Is the CCSD density matrix that of any state? H₃GeF with Ge–F at 2.5 Å, (8e, 8o)

The model geometry is C3v, with these bond lengths in Å: Ge–F 1.74; each Ge–H 1.53. Angle: H1–Ge–H2 112°. From there Ge–F is set to 2.5 Å, the pieces moving rigidly. H is the Coulomb Hamiltonian of 8 electrons in the 8 natural orbitals of a ¹A′ CASSCF/cc-pVDZ solution, with 18 inner orbitals (13 a′, 5 a″) kept full. This finite model is defined by its integrals in double precision, and its lower bounds say nothing about the continuum.

Orbitals (Cs labels; main atomic weights):
1 (a′): σ(Ge–H); Ge 4s 54%, H 1s 43%
2 (a′): σ(Ge–H1); Ge 4p 42%, H1 1s 38%
3 (a″): σ(Ge–H2, Ge–H3); H2/H3 1s 57%, Ge 4p 42%
4 (a′): σ(Ge–F); F 2p 74%, Ge 4p 21%
5 (a′): σ*(Ge–F); Ge 4p 48%, F 2p 24%
6 (a′): σ*(Ge–H); H 1s 47%, Ge 4s 28%
7 (a′): σ*(Ge–H1); Ge 4p 54%, H1 1s 27%
8 (a″): σ*(Ge–H2, Ge–H3); Ge 4p 54%, H2/H3 1s 41%

The determinant Φ with occupations |22220000⟩ lies at −2176.4198 hartree. E is H's lowest singlet eigenvalue, in millihartree (mEh) from there, and −E will be called the correlation energy. Which positivity conditions do the CCSD moments break, and does that take the CCSD energy below E?

Energy bounds are rounded outwards (lower ones down, upper ones up), and the Hartree–Fock, MP2, CCSD and CCSD(T) energies towards E. The bounds' gaps, and the percentages that follow, come from the printed numbers.

⟨H⟩ is linear in the one- and two-electron density matrices (the moments), so its minimum under conditions that every state obeys is a lower bound, here certified in interval arithmetic. The minimizing moments are called the optimum. With annihilators a, occupations n = a†a and their total N, ⟨B†B⟩ ≥ 0 for any linear combination B of monomials aa (D), a†a† (Q) or a†a (G). For aaa (T1) or a†aa (T2), the three-electron terms cancel in ⟨B†B + BB†⟩ ≥ 0. The moments are spin-invariant, and obey the sum rules ⟨X(N − 8)⟩ = ⟨XS_z⟩ = 0 for X = 1 or a†a.

Full CI (924 ¹A′ functions) gives a state Ψ with the leading weights |22220000⟩ 0.906, |22202000⟩ 0.057, |11220110⟩ 0.0032, |12120101⟩ 0.0032, |20220020⟩ 0.0028, |22020002⟩ 0.0028. Ψ proves E ≤ −96.130 and is numerically exact, so a lower bound's gap to that is its own slack. MP2, CCSD (iterated from the CISD amplitudes) and CCSD(T) are floating-point values for the same H, on the restricted Hartree–Fock solution that Φ relaxes to. Its HOMO–LUMO gap is 0.60 hartree. In mEh from Φ, it lies at −3.108, MP2 at −60.754, CCSD at −95.413 and CCSD(T) at −95.922.

The CCSD moments are symmetrized matrix elements between its left (Λ) and right states. They obey the sum rules and give its energy, but since the two states differ, squares need not be positive. Like the optima, they are uncertified. In this selection, n with no arrow counts both spins, and S is an orbital's spin.
rounded mean of | Ψ | CCSD | DQG+T1+T2 | DQG
n₁ | 1.985 | 1.985 | 1.985 | 1.975
n₂, n₃ | 1.972 | 1.973 | 1.972 | 1.970
n₄ | 1.878 | 1.880 | 1.878 | 1.874
n₅ | 0.127 | 0.124 | 0.127 | 0.131
n₆ | 0.028 | 0.027 | 0.028 | 0.031
n₇, n₈ | 0.019 | 0.018 | 0.019 | 0.024
a†₅↑a†₅↓a₄↓a₄↑ | −0.235 | −0.233 | −0.235 | −0.238
a†₇↑a†₇↓a₂↓a₂↑ | −0.055 | −0.055 | −0.055 | −0.064
a†₆↑a†₆↓a₂↓a₂↑ | −0.047 | −0.047 | −0.047 | −0.050
S₆·S₇ | −0.005 | −0.005 | −0.005 | −0.002

An eigenvalue is the least value of a condition's mean square over B with coefficients of norm 1. For the CCSD moments:
condition | eigenvalue | its operator B
D | −0.00013 | 0.57 a₆↓a₅↑ − 0.57 a₆↑a₅↓ + 0.38 a₆↓a₆↑ + 0.27 a₇↓a₇↑ + 0.27 a₈↓a₈↑ + …
Q | −0.00005 | 0.59 a†₁↑a†₄↓ − 0.59 a†₁↓a†₄↑ + 0.53 a†₄↑a†₄↓ + 0.14 a†₅↑a†₅↓ + …
G | −0.00014 | 0.43 a†₄↑a₆↑ + 0.43 a†₄↓a₆↓ + 0.32 a†₄↑a₅↑ + 0.32 a†₄↓a₅↓ + 0.26 a†₁↑a₆↑ + …
T1 | above −10⁻⁵ | –
T2 | −0.00035 | 0.43 n₅↓a₅↑ + 0.26 n₆↓a₅↑ − 0.23 n₄↓a₅↑ + 0.22 a†₅↓a₄↓a₄↑ − 0.21 n₄↑a₅↑ + …

CCSD violates D, for example on orbitals 1 [σ(Ge–H)], 4 [σ(Ge–F)], 5 [σ*(Ge–F)] and 6 [σ*(Ge–H)]. Take B₁ = a₄↑a₁↑ and B₂ = a₆↑a₅↑.
rounded mean of | Ψ | CCSD
B₁†B₁ = n₁↑n₄↑ | 0.931824 | 0.932636
B₂†B₂ = n₅↑n₆↑ | 0.000897 | 0.000006
B₁†B₂ = a†₁↑a†₄↑a₆↑a₅↑ | −0.003898 | −0.003415
In the last column the cross term's size exceeds the Cauchy–Schwarz limit √(0.932636×0.000006) = 0.002366. For B = B₁ + 186B₂, ⟨B†B⟩ = 0.932636 + 34596×0.000006 − 372×0.003415 = −0.130168, against 30.514380 in Ψ.

CCSD violates Q, for example on orbitals 1 [σ(Ge–H)], 2 [σ(Ge–H1)] and 4 [σ(Ge–F)]. Take B₁ = a†₁↑a†₂↑ and B₂ = a†₂↑a†₄↑.
rounded mean of | Ψ | CCSD
B₁†B₁ = (1−n₁↑)(1−n₂↑) = 1 − n₁↑ − n₂↑ + n₁↑n₂↑ | 0.000136 | 0.000029
B₂†B₂ = (1−n₂↑)(1−n₄↑) = 1 − n₂↑ − n₄↑ + n₂↑n₄↑ | 0.000794 | 0.000001
B₁†B₂ = (1 − n₂↑)a†₄↑a₁↑ | −0.000009 | −0.000013
In the last column the cross term's size exceeds the Cauchy–Schwarz limit √(0.000029×0.000001) = 0.000005. For B = B₁ + 2B₂, ⟨B†B⟩ = 0.000029 + 4×0.000001 − 4×0.000013 = −0.000019, against 0.003276 in Ψ.

The lower bounds L are:
conditions | L | gap over −E | seconds
DQ | −160.184 | 67% | 0.3
DQG | −106.428 | 11% | 0.5
DQG+T1 | −98.056 | 2.0% | 1
DQG+T1+T2 | −96.224 | 0.098% | 6.9
Each comes with an identity ⟨H⟩ − L = a sum of squares, which holds for any moments that obey the sum rules. Split by condition, the certificates found give, in mEh:
certificate | moments | D | Q | G | T1 | T2 | rounding | ⟨H⟩ − L
DQ | Ψ | 29.656 | 34.397 | – | – | – | 0.001 | 64.054
DQ | CCSD | 29.919 | 34.852 | – | – | – | 0.000 | 64.771
DQG | Ψ | 2.145 | 1.690 | 6.461 | – | – | 0.002 | 10.298
DQG | CCSD | 2.186 | 1.856 | 6.973 | – | – | 0.000 | 11.015
DQG+T1 | Ψ | 0.071 | 0.110 | 0.439 | 1.305 | – | 0.001 | 1.926
DQG+T1 | CCSD | 0.111 | 0.197 | 0.869 | 1.467 | – | −0.001 | 2.643
DQG+T1+T2 | Ψ | 0.001 | 0.007 | 0.011 | 0.004 | 0.070 | 0.001 | 0.094
DQG+T1+T2 | CCSD | 0.010 | 0.078 | 0.033 | 0.008 | 0.684 | −0.002 | 0.811

CCSD is at least 0.717 mEh above E (about 0.75% of −E), although no state has its moments. CCSD(T) is at least 0.208 mEh above E (about 0.22% of −E). MP2 is at least 35.376 mEh above E (about 37% of −E).